One electron on the bare nuclei of C₂HFO₂ (SMILES O=CC(=O)F)

The 6 nuclei of C₂HFO₂ are fixed by this idealized Z-matrix, in bohr and degrees:
O1
C2 O1 2.3
C3 C2 2.85 O1 122
O4 C3 2.3 C2 121 O1 180
F5 C3 2.55 C2 120 O1 0
H6 C2 2.1 O1 124 C3 180
One nonrelativistic electron in ℝ³ has H = −½Δ − Σ Zᵢ/rᵢ in atomic units. We enclose the deepest levels of this ion, C₂HFO₂³⁷⁺.

Bounds are rounded outwards (lower ones down, upper ones up). Percentages come from the printed numbers.

Near a nucleus Z, the other 5 attract by Φ + U₁ + U₂ + …, where the multipole Uₗ has the angular mean square (Mₗrˡ)²/(2l+1), so M₁ is the field. Its 1s level should be near e = −Z²/2 − Φ. Distances are shown rounded, but all sums use them unrounded.
O1: Φ = 6/2.3 + 6/4.51 + 8/6.56 + 9/5.35 + 1/3.89 ≈ 7.098, so e ≈ −39.098. The fields, 1.1 from C2, 0.31 from F5, 0.29 from C3, 0.19 from O4 and 1 more, combine to M₁ = 1.83; M₂ = 0.569 and M₃ = 0.219.
C2: Φ = 8/2.3 + 6/2.85 + 8/4.49 + 9/4.68 + 1/2.1 ≈ 9.765, so e ≈ −27.765. The fields, 1.5 from O1, 0.74 from C3, 0.41 from F5, 0.40 from O4 and 1 more, combine to M₁ = 1.23; M₂ = 0.744 and M₃ = 0.363.
C3: Φ = 8/4.51 + 6/2.85 + 8/2.3 + 9/2.55 + 1/4.17 ≈ 11.126, so e ≈ −29.126. The fields, 1.5 from O4, 1.4 from F5, 0.74 from C2, 0.39 from O1 and 1 more, combine to M₁ = 0.330; M₂ = 0.824 and M₃ = 0.479.
O4: Φ = 8/6.56 + 6/4.49 + 6/2.3 + 9/4.18 + 1/4.89 ≈ 7.522, so e ≈ −39.522. The fields, 1.1 from C3, 0.51 from F5, 0.30 from C2, 0.19 from O1 and 1 more, combine to M₁ = 2.01; M₂ = 0.625 and M₃ = 0.228.
F5: Φ = 8/5.35 + 6/4.68 + 6/2.55 + 8/4.18 + 1/6.47 ≈ 7.199, so e ≈ −47.699. The fields, 0.92 from C3, 0.46 from O4, 0.28 from O1, 0.27 from C2 and 1 more, combine to M₁ = 1.74; M₂ = 0.472 and M₃ = 0.153.

Cutting space into disjoint balls and their exterior, with Neumann conditions, lowers every level. For a nucleus alone in a ball of radius d, the slopes of hydrogen's regular s and p solutions at Zd give floors, in units of Z²: F (d = 1.1) has its first two levels above −0.501×81 and −0.142×81; O (d = 1) has its first two levels above −0.501×64 and −0.159×64; C (d = 0.8) has its first two levels above −0.509×36 and −0.193×36; H (d = 0.6) has no level under −2.557. In C3's ball the others attract by at most Σ Z/(distance − 0.8) ≈ 8/3.71 + 6/2.05 + 8/1.5 + 9/1.75 + 1/3.37, which rounds up to 15.9. The exterior's potential is harmonic, so it is lowest on some ball's surface. For each ball, here are that attraction, the floors under its first two levels, and the floor under the potential on its surface.
ball | others | first | second | surface
O1 | 10.2 | −42.3 | −20.4 | −18.2
C2 | 13.6 | −32.0 | −20.6 | −21.1
C3 | 15.9 | −34.3 | −22.9 | −23.4
O4 | 10.9 | −43.0 | −21.1 | −18.9
F5 | 10.5 | −51.1 | −22.1 | −18.7
H6 | 11.6 | −14.2 | – | −13.3
So at most 5 levels lie under ρ = −23.4, set by C3's surface, and the ground energy is at least −51.1, against −722 for the united atom.

With that count, Temple's lower bound lies about σ²/(−23.4 − e) under the energy of a trial function with variance σ². A plain 1s has σ² ≈ M₁²/Z² + 9M₂²/2Z⁴ + 45M₃²/Z⁶. The factor 1 + Σ Uₗ(1/(lZ²) + r/((l+1)Z)), over l ≤ L, cancels those multipoles and gains about 9M₁²/4Z⁴ + 15M₂²/2Z⁶ + 525M₃²/8Z⁸.
O1: σ² ≈ 1.83²/64 + 0.569²/910 + 0.219²/5825 ≈ 0.053, and with every remainder bounded it is at most 0.053, costing 0.053/15.7 = 0.0034. Polarizing gains 0.0018 + 9.3×10⁻⁶ + 1.9×10⁻⁷, and leaves σ² ≤ 0.00052, 4.0×10⁻⁵, 2.8×10⁻⁵ for L = 1, 2, 3.
C2: σ² ≈ 1.23²/36 + 0.744²/288 + 0.363²/1037 ≈ 0.044, and with every remainder bounded it is at most 0.045, costing 0.045/4.37 = 0.010. Polarizing gains 0.0026 + 8.9×10⁻⁵ + 5.1×10⁻⁶, and leaves σ² ≤ 0.0023, 0.00029, 0.00011 for L = 1, 2, 3.
C3: σ² ≈ 0.330²/36 + 0.824²/288 + 0.479²/1037 ≈ 0.0056, and with every remainder bounded it is at most 0.0059, costing 0.0059/5.73 = 0.0010. Polarizing gains 0.00019 + 0.00011 + 9.0×10⁻⁶, and leaves σ² ≤ 0.0028, 0.00031, 3.4×10⁻⁵ for L = 1, 2, 3.
O4: σ² ≈ 2.01²/64 + 0.625²/910 + 0.228²/5825 ≈ 0.064, and with every remainder bounded it is at most 0.064, costing 0.064/16.1 = 0.0040. Polarizing gains 0.0022 + 1.1×10⁻⁵ + 2.0×10⁻⁷, and leaves σ² ≤ 0.00065, 5.5×10⁻⁵, 4.1×10⁻⁵ for L = 1, 2, 3.
F5: σ² ≈ 1.74²/81 + 0.472²/1458 + 0.153²/11810 ≈ 0.038, and with every remainder bounded it is at most 0.038, costing 0.038/24.3 = 0.0016. Polarizing gains 0.0010 + 3.1×10⁻⁶ + 3.6×10⁻⁸, and leaves σ² ≤ 0.00021, 1.2×10⁻⁵, 8.3×10⁻⁶ for L = 1, 2, 3.

Lehmann's method treats the 5 functions together: if (H−λ)(H−ρ) is negative on the span of m of them, m levels lie between λ and ρ. Terms between sites are bounded by Cauchy–Schwarz. This and Ritz's upper bounds take 0.4 s of interval arithmetic. The table has each level's enclosure without polarization, its widths before rounding as L grows, and the best enclosure.
level | near | L=0 | widths at L=1, 2, 3 | best | width/Φ
1 | F5 | [−47.7003, −47.6987] | 9×10⁻⁶, 4×10⁻⁷, 3×10⁻⁷ | [−47.6997697, −47.6997693] | 6×10⁻⁶%
2 | O4 | [−39.5264, −39.5223] | 4×10⁻⁵, 3×10⁻⁶, 2×10⁻⁶ | [−39.524590, −39.524586] | 5×10⁻⁵%
3 | O1 | [−39.1017, −39.0982] | 3×10⁻⁵, 2×10⁻⁶, 2×10⁻⁶ | [−39.100118, −39.100115] | 4×10⁻⁵%
4 | C3 | [−29.1267, −29.1256] | 0.0005, 5×10⁻⁵, 7×10⁻⁶ | [−29.125955, −29.125947] | 7×10⁻⁵%
5 | C2 | [−27.776, −27.764] | 0.0005, 6×10⁻⁵, 2×10⁻⁵ | [−27.76752, −27.76749] | 0.0003%

The O levels spread over at least 0.424, from O4 up to O1. The C levels spread over at least 1.35, from C3 up to C2. To more digits C2's e is in [−27.7647624, −27.7647623], so level 5 lies between 0.00272 and 0.00276 below it. The balls' −51.1 was 7.1% too low.